The order of the low levels of He₃⁴⁺ beside a charge −1/2 (60° rhombus, R = 1.25 bohr)

Two electrons move in the continuum around fixed point charges: He(1), He(2), He(3) and X go round a rhombus of side R, whose angle at He(1) is 60°, where R = 1.25. In atomic units Ĥ = h₁ + h₂ + 1/r₁₂, with h = −∇²/2 − 2/r_He(1) − 2/r_He(2) − 2/r_He(3) + (1/2)/r_X. Energies omit the Coulomb energy among the centres, −3·1/1.25 + 2·4/1.25 + 4/2.165 ≈ 5.848. The point group is C2v, with He(1) at (0, 1.08, −0.14), He(2) at (0, 0, 0.48), He(3) at (0, −1.08, −0.14) and X at (0, 0, −0.77). Levels are numbered 1¹A₁, 2¹A₁, … in each sector. How much of their order can be proved?

Bounds are rounded outwards (lower ones down, upper ones up). Gaps come from the printed numbers.

The states of h below −0.695 are counted by the eigenvalues above 1 of its Birman–Schwinger kernel. Expanding that in 2024 Sturmians, with a bound on the rest, shows that eigenvalue number 31 is at most 0.986, so there are only 30: 13×a₁ + 7×b₂ + 7×b₁ + 3×a₂. Gaussian orbitals |i⟩ approximate those, and 3×b₂ + 4×a₁ + a₂ + 2×b₁ more allow for correlation. Bounds on their residuals prove h ≥ Σ eᵢ|i⟩⟨i| − 0.695(1 − P), where P projects on all 40. These are the main ones used below, with their radius about the centre of |charge|, their mean inverse distance from each kind of centre (which shows where they sit) and their e:

orbital | √⟨r²⟩ | ⟨1/r_He(1)⟩ | ⟨1/r_He(2)⟩ | ⟨1/r_X⟩ | e
1a₁ | 0.933 | 0.98 | 1.80 | 0.85 | −5.009
1b₂ | 1.29 | 1.34 | 0.83 | 0.77 | −3.967
2a₁ | 1.31 | 1.11 | 1.31 | 0.74 | −3.263
1b₁ | 1.57 | 0.64 | 0.81 | 0.65 | −2.427
3a₁ | 1.9 | 0.62 | 0.79 | 0.68 | −2.191
4a₁ | 2.1 | 0.59 | 0.56 | 0.63 | −1.841
2b₂ | 2.1 | 0.62 | 0.64 | 0.52 | −1.766
1a₂ | 2.2 | 0.57 | 0.54 | 0.51 | −1.663
3b₂ | 2.7 | 0.52 | 0.46 | 0.44 | −1.575

Without repulsion a configuration has its bare energy, the sum of its e. A state with an electron outside P is only known to lie above −5.009 − 0.695 = −5.704, a ceiling on every bound from these orbitals. Bazley's projection restores part of the repulsion: by Cauchy–Schwarz, 1/r₁₂ is at least the operator that is (Q r₁₂ Q)⁻¹ on a set Q of configurations and 0 elsewhere, so that replacement lowers every level. Here Q holds all 1600 products, and the true Ĥ in the same space gives upper bounds (23 s). Each gap is relative to the level's distance below the one-electron ion at −4.999.

level | leading configuration (uncertified) | its bare energy | lower | upper | gap
1¹A₁ | (1a₁)² 95% | −5.009 − 5.009 = −10.018 | −9.016 | −8.954 | 1.6%
1³B₂ | 1a₁ 1b₂ 99% | −5.009 − 3.967 = −8.976 | −8.349 | −8.328 | 0.63%
1¹B₂ | 1a₁ 1b₂ 96% | −5.009 − 3.967 = −8.976 | −8.030 | −7.969 | 2.1%
1³A₁ | 1a₁ 2a₁ 99% | −5.009 − 3.263 = −8.272 | −7.587 | −7.556 | 1.2%
2¹A₁ | 1a₁ 2a₁ 57% | −5.009 − 3.263 = −8.272 | −7.427 | −7.364 | 2.7%
3¹A₁ | (1b₂)² 55% | −3.967 − 3.967 = −7.934 | −6.983 | −6.892 | 4.8%
1³B₁ | 1a₁ 1b₁ 97% | −5.009 − 2.427 = −7.436 | −6.817 | −6.795 | 1.2%
1¹B₁ | 1a₁ 1b₁ 94% | −5.009 − 2.427 = −7.436 | −6.728 | −6.686 | 2.5%
2³B₂ | 1b₂ 2a₁ 98% | −3.967 − 3.263 = −7.230 | −6.664 | −6.638 | 1.6%
2³A₁ | 1a₁ 3a₁ 96% | −5.009 − 2.191 = −7.200 | −6.625 | −6.603 | 1.4%
4¹A₁ | 1a₁ 3a₁ 87% | −5.009 − 2.191 = −7.200 | −6.540 | −6.493 | 3.1%
3³A₁ | 1a₁ 4a₁ 95% | −5.009 − 1.841 = −6.850 | −6.365 | −6.342 | 1.7%
2¹B₂ | 1a₁ 2b₂ 49% | −5.009 − 1.766 = −6.775 | −6.351 | −6.305 | 3.5%
5¹A₁ | 1a₁ 4a₁ 89% | −5.009 − 1.841 = −6.850 | −6.338 | −6.303 | 2.7%
3³B₂ | 1a₁ 2b₂ 88% | −5.009 − 1.766 = −6.775 | −6.256 | −6.229 | 2.2%
1¹A₂ | 1a₁ 1a₂ 89% | −5.009 − 1.663 = −6.672 | −6.192 | −6.166 | 2.2%
1³A₂ | 1a₁ 1a₂ 94% | −5.009 − 1.663 = −6.672 | −6.189 | −6.163 | 2.2%
3¹B₂ | 1a₁ 3b₂ 76% | −5.009 − 1.575 = −6.584 | −6.186 | −6.135 | 4.5%
4³B₂ | 1a₁ 3b₂ 89% | −5.009 − 1.575 = −6.584 | −6.178 | −6.158 | 1.7%
4¹B₂ | 1a₁ 2b₂ 39% | −5.009 − 1.766 = −6.775 | −6.139 | −6.080 | 5.5%

The same calculation puts every other level at −6.027 or above, so exactly 11·1 + 9·3 = 38 states lie lower, counting each level's spin and spatial degeneracy. The proved order is 1¹A₁ < 1³B₂ < 1¹B₂ < 1³A₁ < 2¹A₁ < 3¹A₁ < 1³B₁ < 1¹B₁ < 2³B₂ < 2³A₁ < 4¹A₁ < {3³A₁, 2¹B₂, 5¹A₁} < 3³B₂ < {1¹A₂, 1³A₂, 3¹B₂, 4³B₂, 4¹B₂}, with chains of overlapping enclosures in braces. Within braces, 3³A₁ lies below 5¹A₁; 1¹A₂, 1³A₂ and 4³B₂ lie below 4¹B₂.

Separate Temple–Lehmann bounds with correlated Gaussians, listed only where they beat Bazley's and at least halve the gap, narrow 1¹A₁ to [−8.9590403, −8.9590015], 1³B₂ to [−8.3288428, −8.3288148], 1¹B₂ to [−7.9740422, −7.9739980], 2³B₂ to [−6.6438, −6.6395] and 4³B₂ to [−6.1704, −6.1605].

Where one configuration makes up at least half of both a triplet and a singlet of the same symmetry, the best of these enclosures test Hund's rule. The means are those of the pure configuration in each spin:

configuration | levels | ⟨r₁₂⟩ | ⟨1/r₁₂⟩ | singlet − triplet | lower level
1a₁ 1b₂ | 1³B₂, 1¹B₂ | 1.74, 1.20 | 0.655, 1.09 | [0.3547726, 0.3548448] | triplet
1a₁ 2a₁ | 1³A₁, 2¹A₁ | 1.59, 1.33 | 0.716, 1.14 | [0.129, 0.223] | triplet
1a₁ 1b₁ | 1³B₁, 1¹B₁ | 1.77, 1.57 | 0.662, 0.821 | [0.067, 0.131] | triplet
1a₁ 3a₁ | 2³A₁, 4¹A₁ | 1.89, 1.77 | 0.622, 0.770 | [0.063, 0.132] | triplet
1a₁ 4a₁ | 3³A₁, 5¹A₁ | 2.23, 2.21 | 0.519, 0.569 | [0.004, 0.062] | triplet
1a₁ 1a₂ | 1³A₂, 1¹A₂ | 2.20, 2.18 | 0.533, 0.569 | [−0.029, 0.023] | undecided
1a₁ 3b₂ | 4³B₂, 3¹B₂ | 2.74, 2.72 | 0.436, 0.489 | [−0.0255, 0.0354] | undecided